3-state Potts model on the square lattice, with J₁, J₂, J₄ and J₅

The infinite square lattice consists of the integer points (x, y), with metric R² = x² + y². Each site has one of 3 colours s, and H = Σ J δ(sᵢ, sⱼ), counting each pair once, with couplings labelled by symmetry class.

class | R² | example | pairs per site
1 | 1 | (0,0) to (1,0) | 2
2 | 2 | (0,0) to (1,1) | 2
4 | 5 | (0,0) to (2,1) | 4
5 | 8 | (0,0) to (2,2) | 2

Bound the ground-state energy per site, E₀, for (J₁, J₂, J₄, J₅) = (12, 8, 3, 1), (−8, 2, 1, 1), (12, 13, −8, −9), (5, 3, 5, 2), (8, 6, 1, 2) and (5, 2, 2, 1).

With spatial averages P = ⟨δ(sᵢ, sⱼ)⟩, the energy per site is E = 2J₁P₁ + 2J₂P₂ + 4J₄P₄ + 2J₅P₅. An inequality that holds in every state of a small cluster can be averaged over all the cluster's symmetry images. That makes it a linear constraint on these moments in any configuration, periodic or not. Below, a, b, c, … are the values on a cluster's sites, in order, and brackets give the classes of their pairs. Each step adds a constraint that the last optimum violates, and minimizes E again. The steps were picked from a wider search, with the final certificate known.

For (12, 8, 3, 1), E = 24P₁ + 16P₂ + 12P₄ + 2P₅. Term by term, E ≥ 0 at the moments (P₁, P₂, P₄, P₅) = (0, 0, 0, 0).
On the 4-site cluster a (−1,−1), b (0,0), c (1,0), d (0,1) [bc, bd in class 1; ab, cd in 2; ac, ad in 4], unit weights give ⟨Σ N²⟩ = 4 + 4P₁ + 4P₂ + 4P₄ ≥ 4+1+1, or L₁ = −1 + 2P₁ + 2P₂ + 2P₄ ≥ 0. Here N is the total weight of the sites of one colour, and 3 integers with a given sum have the least Σ N² when as equal as possible. It was −1 at the last optimum; now linear programming gives E ≥ 6 at (0, 0, 1/2, 0).
On the square a (0,0), b (1,0), c (0,1), d (1,1) [ab, ac, bd, cd in 1; ad, bc in 2], unit weights give ⟨Σ N²⟩ = 4 + 8P₁ + 4P₂ ≥ 4+1+1, or L₂ = −1 + 4P₁ + 2P₂ ≥ 0. It was −1; now E ≥ 8 at (0, 1/2, 0, 0).
On a (0,0), b (1,0), c (0,1), d (2,2) [ab, ac in 1; bc in 2; bd, cd in 4; ad in 5], unit weights give ⟨Σ N²⟩ = 4 + 4P₁ + 2P₂ + 4P₄ + 2P₅ ≥ 4+1+1, or L₃ = −1 + 2P₁ + P₂ + 2P₄ + P₅ ≥ 0. It was −1/2; now E ≥ 9 at (0, 1/2, 0, 1/2).
On a (0,0), b (1,0), c (0,1), d (1,1), e (2,2), with [ab] for δ(a, b), add these lines, whose means follow the arrows:
  2([ab] + [ac] + [bd] + [cd]) → 8P₁
  2[bc] + [ad] + [de] → 4P₂
  2([be] + [ce]) → 4P₄
  [ae] → P₅
Over 3⁵ states the least sum is 3, so L₄ = −3 + 8P₁ + 4P₂ + 4P₄ + P₅ ≥ 0. It was −1/2, but (1/4, 0, 1/4, 0) still reaches 9.
On a (1,0), b (2,0), c (0,1), d (1,1), e (0,2) [ab, ad, cd, ce in 1; ac, bd, de in 2; ae, bc in 4; be in 5], unit weights give ⟨Σ N²⟩ = 5 + 8P₁ + 6P₂ + 4P₄ + 2P₅ ≥ 4+4+1, or L₅ = −2 + 4P₁ + 3P₂ + 2P₄ + P₅ ≥ 0. It was −1/2; now E ≥ 19/2 at (1/8, 1/4, 1/8, 1/2).
The certificate is E − 19/2 = 3L₁ + (3/2)L₂ + L₄ + L₅, in which no term is negative. From above, a search of periodic cells suggests colour 1 where 6x + y ≡ 0, 1, 3, 10 mod 12; colour 2 for 6, 8, 9, 11; otherwise colour 3 (12-site cell). Per cell 3 of 24, 6 of 24, 6 of 48 and 12 of 24 pairs are alike, which matches the optimum, so E₀ = 19/2.
Relative to the ordering energy (a uniformly random configuration’s energy minus this one’s), 18 − 19/2 = 17/2, the gap went 112%, 41%, 18%, 5.9%, 5.9%, 0, and dropping one constraint reopens it to 18% (L₁), 18% (L₂), 5.9% (L₄) or 5.9% (L₅). As P₄ = 1/8 + (1/4)L₁ − (3/8)L₂ + (1/4)L₄ − (1/4)L₅, any configuration within ε of E₀ has 1/8 − (1/4)ε ≤ P₄ ≤ 1/8 + (1/4)ε.

For (−8, 2, 1, 1), E = −16P₁ + 4P₂ + 4P₄ + 2P₅. With L₁ to L₅, E ≥ −16 at (1, 0, 0, 0).
On (0,0), (1,0), (0,1) [ab, ac in 1; bc in 2], weights −1, 1, 1 give ⟨Σ N²⟩ = 3 − 4P₁ + 2P₂ ≥ 1, or L₆ = 1 − 2P₁ + P₂ ≥ 0. It was −1; now E ≥ −12 at (1, 1, 0, 0).
On (0,0), (1,0), (2,1) [ab in 1; bc in 2; ac in 4], weights 1, −1, 1 give ⟨Σ N²⟩ = 3 − 2P₁ − 2P₂ + 2P₄ ≥ 1, or L₇ = 1 − P₁ − P₂ + P₄ ≥ 0. It was −1; now E ≥ −28/3 at (2/3, 1/3, 0, 0).
On the sites of L₁, weights 1, −1, 1, 1 give ⟨Σ N²⟩ = 4 − 4P₁ + 4P₄ ≥ 1+1, or L₈ = 1 − 2P₁ + 2P₄ ≥ 0. It was −1/3; now E ≥ −9 at (3/4, 1/2, 1/4, 0).
The certificate is E + 9 = 6L₆ + 2L₇ + L₈ + 2P₅. Take colour 1 where y ≡ 0, 1 mod 4; otherwise colour 2 (4-site cell). Per cell 6 of 8, 4 of 8, 4 of 16 and 0 of 8 pairs are alike, which matches the optimum, so E₀ = −9.
Relative to the ordering energy, −2 + 9 = 7, the gap went 100%, 43%, 4.8%, 0, and dropping one constraint reopens it to 71% (L₆), 14% (L₇) or 4.8% (L₈). For general couplings the multipliers are −J₁ − 2J₄ on L₆, −J₁ − 2J₂ − 2J₄ on L₇, (J₁ + 2J₂ + 6J₄)/2 on L₈ and 2J₅ on P₅. Varying J₅ alone, the proof holds for J₅ ≥ 0.

For (12, 13, −8, −9), E = 24P₁ + 26P₂ − 32P₄ − 18P₅. With L₁ to L₈, E ≥ −44 at (1/4, 0, 1, 1).
On (0,0), (1,0), (2,2) [ab in 1; bc in 4; ac in 5], weights 1, 1, −1 give ⟨Σ N²⟩ = 3 + 2P₁ − 2P₄ − 2P₅ ≥ 1, or L₉ = 1 + P₁ − P₄ − P₅ ≥ 0. It was −3/4; now E ≥ −61/2 at (1/4, 0, 1, 1/4).
On (0,0), (2,1), (1,2) [bc in 2; ab, ac in 4], weights −1, 1, 1 give ⟨Σ N²⟩ = 3 + 2P₂ − 4P₄ ≥ 1, or L₁₀ = 1 + P₂ − 2P₄ ≥ 0. It was −1; now E ≥ −47/2 at (1/4, 0, 1/2, 3/4).
On the sites of L₃, weights 1, 1, 1, −1 give ⟨Σ N²⟩ = 4 + 4P₁ + 2P₂ − 4P₄ − 2P₅ ≥ 1+1, or L₁₁ = 1 + 2P₁ + P₂ − 2P₄ − P₅ ≥ 0. It was −1/4; now E ≥ −22 at (1/2, 0, 1/2, 1).
The certificate is E + 22 = 12L₉ + 4L₁₀ + 6L₁₁ + 16P₂. Take colour 1 where y ≡ 0 mod 2; otherwise colour 2 (2-site cell). Per cell 2 of 4, 0 of 4, 4 of 8 and 4 of 4 pairs are alike, which matches the optimum, so E₀ = −22.
Relative to the ordering energy, 22, the gap went 100%, 39%, 6.8%, 0, and dropping one constraint reopens it to 6.8% (L₁₁). Dropping just L₉ or L₁₀ costs nothing. The simpler choice of colour 1 everywhere has moments (1, 1, 1, 1), so the certificate's nonzero terms are L₁₁ = 1 and P₂ = 1, and it lies 6·1 + 16·1 = 22 above the lower bound.

For (5, 3, 5, 2), E = 10P₁ + 6P₂ + 20P₄ + 4P₅. With L₁ to L₁₁, E ≥ 5 at (1/6, 1/3, 0, 1/3).
The certificate is E − 5 = 3L₃ + L₅ + 12P₄. Take colour 1 where y ≡ 0 mod 3; colour 2 for 2; otherwise colour 3 (3-site cell). Per cell 3 of 6, 0 of 6, 0 of 12 and 0 of 6 pairs are alike, and the moments are (1/2, 0, 0, 0), so E₀ = 5.
Relative to the ordering energy, 40/3 − 5 = 25/3, dropping one constraint reopens the gap to 9.0% (L₃). Dropping just L₅ costs nothing. The simpler choice of colour 1 where x + y ≡ 0 mod 2; otherwise colour 2 (2-site √2×√2 cell) has moments (0, 1, 0, 1), so the certificate's nonzero terms are L₃ = 1 and L₅ = 2, and it lies 3·1 + 2 = 5 above the lower bound.

For (8, 6, 1, 2), E = 16P₁ + 12P₂ + 4P₄ + 4P₅. With L₁ to L₁₁, E ≥ 6 at (1/4, 0, 1/2, 0).
The certificate is E − 6 = L₂ + 3L₅ + L₁₀ + P₅. Take colour 1 where 3x + y ≡ 0, 1 mod 6; colour 2 for 4, 5; otherwise colour 3 (6-site cell). Per cell 3 of 12, 0 of 12, 12 of 24 and 0 of 12 pairs are alike, which matches the optimum, so E₀ = 6.
Relative to the ordering energy, 12 − 6 = 6, dropping one constraint reopens the gap to 8.3% (L₂) or 17% (L₅). Dropping just L₁₀ costs nothing. For general couplings the multipliers are J₁ − J₂ − J₄ on L₂, (2J₂ + 2J₄ − J₁)/2 on L₅, (2J₂ − J₁ − 2J₄)/2 on L₁₀ and (J₁ − 2J₂ − 2J₄ + 4J₅)/2 on P₅. Varying J₂ alone, the proof holds for 5 ≤ J₂ ≤ 7. Below 5 the structure is beaten by colour 1 where 3x + 2y ≡ 0, 1 mod 6; colour 2 for 4, 5; otherwise colour 3 (6-site cell), with moments (0, 1/2, 1/4, 0).

For (5, 2, 2, 1), E = 10P₁ + 4P₂ + 8P₄ + 2P₅. With L₁ to L₁₁, E ≥ 10/3 at (0, 2/3, 0, 1/3).
On a (0,−1), b (−1,0), c (1,0), d (2,0), e (0,1), f (1,1), g (2,1), k (0,2), l (1,2), add:
  7([cd] + [ek]) + 5([dg] + [kl]) + 3([cf] + [ef] + [fg] + [fl]) → 36P₁
  3([ce] + [df] + [fk]) + 2([cg] + [el]) + [gl] → 14P₂
  6([ck] + [de]) + 5([dl] + [gk]) + 2([af] + [bf]) + [ad] + [bk] → 28P₄
  5[dk] + [ag] + [bl] → 7P₅
  [cl] + [eg] − ([ae] + [bc]) → 0, in a further class 3, with R² = 4
Over 3⁹ states the least sum is 13, so L₁₂ = −13 + 36P₁ + 14P₂ + 28P₄ + 7P₅ ≥ 0. It was −4/3; now E ≥ 11/3 at (1/6, 1/3, 0, 1/3).
The certificate is E − 11/3 = (1/6)L₃ + (1/12)L₄ + (1/4)L₁₂ + (1/3)P₄. Take colour 1 where 3x + y ≡ 0, 2 mod 6; colour 2 for 3, 5; otherwise colour 3 (6-site cell). Per cell 2 of 12, 4 of 12, 0 of 24 and 4 of 12 pairs are alike, which matches the optimum, so E₀ = 11/3.
Relative to the ordering energy, 8 − 11/3 = 13/3, the gap went 7.7%, 0, and dropping one constraint reopens it to 0.30% (L₃) or 7.7% (L₁₂). Dropping just L₄ costs nothing. As P₁ = 1/6 − (7/12)L₃ − (7/24)L₄ + (1/8)L₁₂ − (7/6)P₄, any configuration within ε of E₀ has 1/6 − (7/2)ε ≤ P₁ ≤ 1/6 + (1/2)ε.

The searches whose results were kept took 2 s.